Weighted Anderson clusters for the spin-½ Heisenberg ladder with staggered dimerization

Each cell n ∈ ℤ has spins aₙ and bₙ of length ½ (ħ = 1), and

H = Σₙ [bₙ·aₙ₊₁ + 0.5 aₙ·bₙ₊₁ + 0.25 aₙ·bₙ].

Bound the ground-state energy per cell, e, by sharing each coupling among its copies in a finite cluster, equally and then optimally.

Gaps and percentage ranges come from the printed, rounded bounds, and the ranges are rounded outwards (lower ends down, upper ends up).

If the translates of K add up to H, then e is at least K's lowest level. All bounds are verified and rounded outwards. On the consecutive sites a₁, b₁, a₂, b₂ (written a₁…b₂), equal shares give

K = b₁·a₂ + (1/2) a₁·b₂ + (1/8) (a₁·b₁ + a₂·b₂).

For total spin 0, with a₁ + b₁ of length 0 or 1, the matrix is [[−3/16, 3√3/8], [3√3/8, −11/16]]. The sectors of K begin at −(7 + 2√31)/16 ≈ −1.1335 for total spin 0 (2 multiplets), −0.633 for 1 (3) and 0.4375 for 2 (1). So e ≥ −1.134.

On a₁…a₃, equal shares give

K = (1/2) (b₁·a₂ + b₂·a₃ + a₁·b₂) + (1/8) (a₁·b₁ + a₂·b₂).

The sectors of K begin at −0.888 for total spin ½ (5 multiplets), −0.378 for 3/2 (4) and 0.4375 for 5/2 (1). So e ≥ −0.888.

The lowest multiplet has ⟨b₁·a₂⟩ = −0.73 and ⟨b₂·a₃⟩ = −0.50; ⟨a₁·b₁⟩ = −0.120 and ⟨a₂·b₂⟩ = −0.092. To first order, moving part of a positive coupling to a copy with a higher mean raises the level. Optimizing and rounding gives

K = 0.05 b₁·a₂ + 0.95 b₂·a₃ + 0.5 a₁·b₂ − 0.05 a₁·b₁ + 0.3 a₂·b₂.

The sectors of K begin at −0.830 for total spin ½, −0.811 for 3/2 and 0.4375 for 5/2. So e ≥ −0.830. This cluster's −0.829 in the table below uses the shares before rounding.

Matrix-product states of bond dimension χ give e ≤ −0.752 (χ = 2), −0.767 (χ = 4), −0.7857 (χ = 8), −0.78669 (χ = 16) and −0.7867 (χ = 32 to 48). For 12 of the 21 clusters tried, picked by their results, the table has the lower bound with equal shares, that level's total spin, and the bound with optimized shares. A gap is the distance to −0.7867 as a fraction of |e| ≈ 0.7867.

cluster | spins | states | equal shares | total spin | gap | optimized | gap | time
a₁…b₂ | 4 | 16 | −1.134 | 0 | 44% | −1.134 | 44% | 0.01 s
a₁…a₃ | 5 | 32 | −0.888 | ½ | 13% | −0.829 | 5.4% | 0.01 s
a₁…b₃ | 6 | 64 | −0.859 | 0 | 9.2% | −0.826 | 5.0% | 0.01 s
a₁…a₄ | 7 | 128 | −0.832 | ½ | 5.8% | −0.821 | 4.4% | 0.02 s
a₁…b₄ | 8 | 256 | −0.856 | 0 | 8.8% | −0.821 | 4.4% | 0.07 s
a₁…a₅ | 9 | 512 | −0.818 | ½ | 4.0% | −0.798 | 1.4% | 0.08 s
a₁…b₅ | 10 | 1024 | −0.820 | 0 | 4.2% | −0.7960 | 1.2% | 0.2 s
a₁…a₆ | 11 | 2048 | −0.810 | ½ | 3.0% | −0.7939 | 0.92% | 0.2 s
a₁…b₆ | 12 | 4096 | −0.815 | 0 | 3.6% | −0.7935 | 0.86% | 2 s
a₁…a₇ | 13 | 8192 | −0.805 | ½ | 2.3% | −0.7901 | 0.43% | 2 s
a₁…b₇ | 14 | 16384 | −0.805 | 0 | 2.3% | −0.7895 | 0.36% | 9 s
b₁…a₈ | 14 | 16384 | −0.802 | 0 | 1.9% | −0.7901 | 0.43% | 9 s

So −0.7895 ≤ e ≤ −0.7867. The lower bound comes from the row a₁…b₇, by a separate certificate that is not printed. Optimized, a₁…a₅ already beats the −0.802 of 14 spins with equal shares. On a₁…a₆ optimizing gains 0.0161. With the rest kept equal, reweighting bₙ·aₙ₊₁ alone recovers 61% of the unrounded gain; aₙ·bₙ₊₁ alone, 39%; aₙ·bₙ alone, 8% (separate gains need not add up).

On a₁…b₇, the rounded shares below, listed from left to right, prove e ≥ −0.7901. This cluster's −0.7895 in the table above uses the shares before rounding. At the optimum, some state of the lowest level gives all copies of a term one mean. The means are uncertified.

term | copies' means at equal shares | new shares | common mean at the optimum | trial state
bₙ·aₙ₊₁ | −0.70, −0.62, −0.68, −0.68, −0.62, −0.70 | 0.02, 0.2, 0.28, 0.28, 0.21, 0.01 | −0.692 | −0.703
aₙ·bₙ₊₁ | −0.33, −0.15, −0.18, −0.18, −0.15, −0.33 | 0.05, 0.07, 0.13, 0.13, 0.07, 0.05 | −0.147 | −0.127
aₙ·bₙ | −0.16, −0.09, −0.12, −0.09, −0.12, −0.09, −0.16 | −0.01, 0.03, 0.07, 0.07, 0.07, 0.03, −0.01 | −0.094 | −0.081

The classical energy is −0.4375, so fluctuations deepen it by 79.8 to 80.5%. Linear spin-wave theory gives −0.6891, above [−0.7895, −0.7867].

With coupling J on aₙ·bₙ, the cluster a₁…a₃ has these rounded best shares. The upper bounds use χ ≤ 16.

J | equal-share bound | shares of bₙ·aₙ₊₁ | aₙ·bₙ | e ≥ | e ≤
0.125 | −0.879 | 0, 1 | 0, 0.125 | −0.819 | −0.779
0.375 | −0.905 | 0.05, 0.95 | −0.05, 0.425 | −0.853 | −0.799
0.5 | −0.930 | 0.1, 0.9 | 0, 0.5 | −0.885 | −0.819
0.75 | −1.002 | 0.2, 0.8 | 0.1, 0.65 | −0.967 | −0.885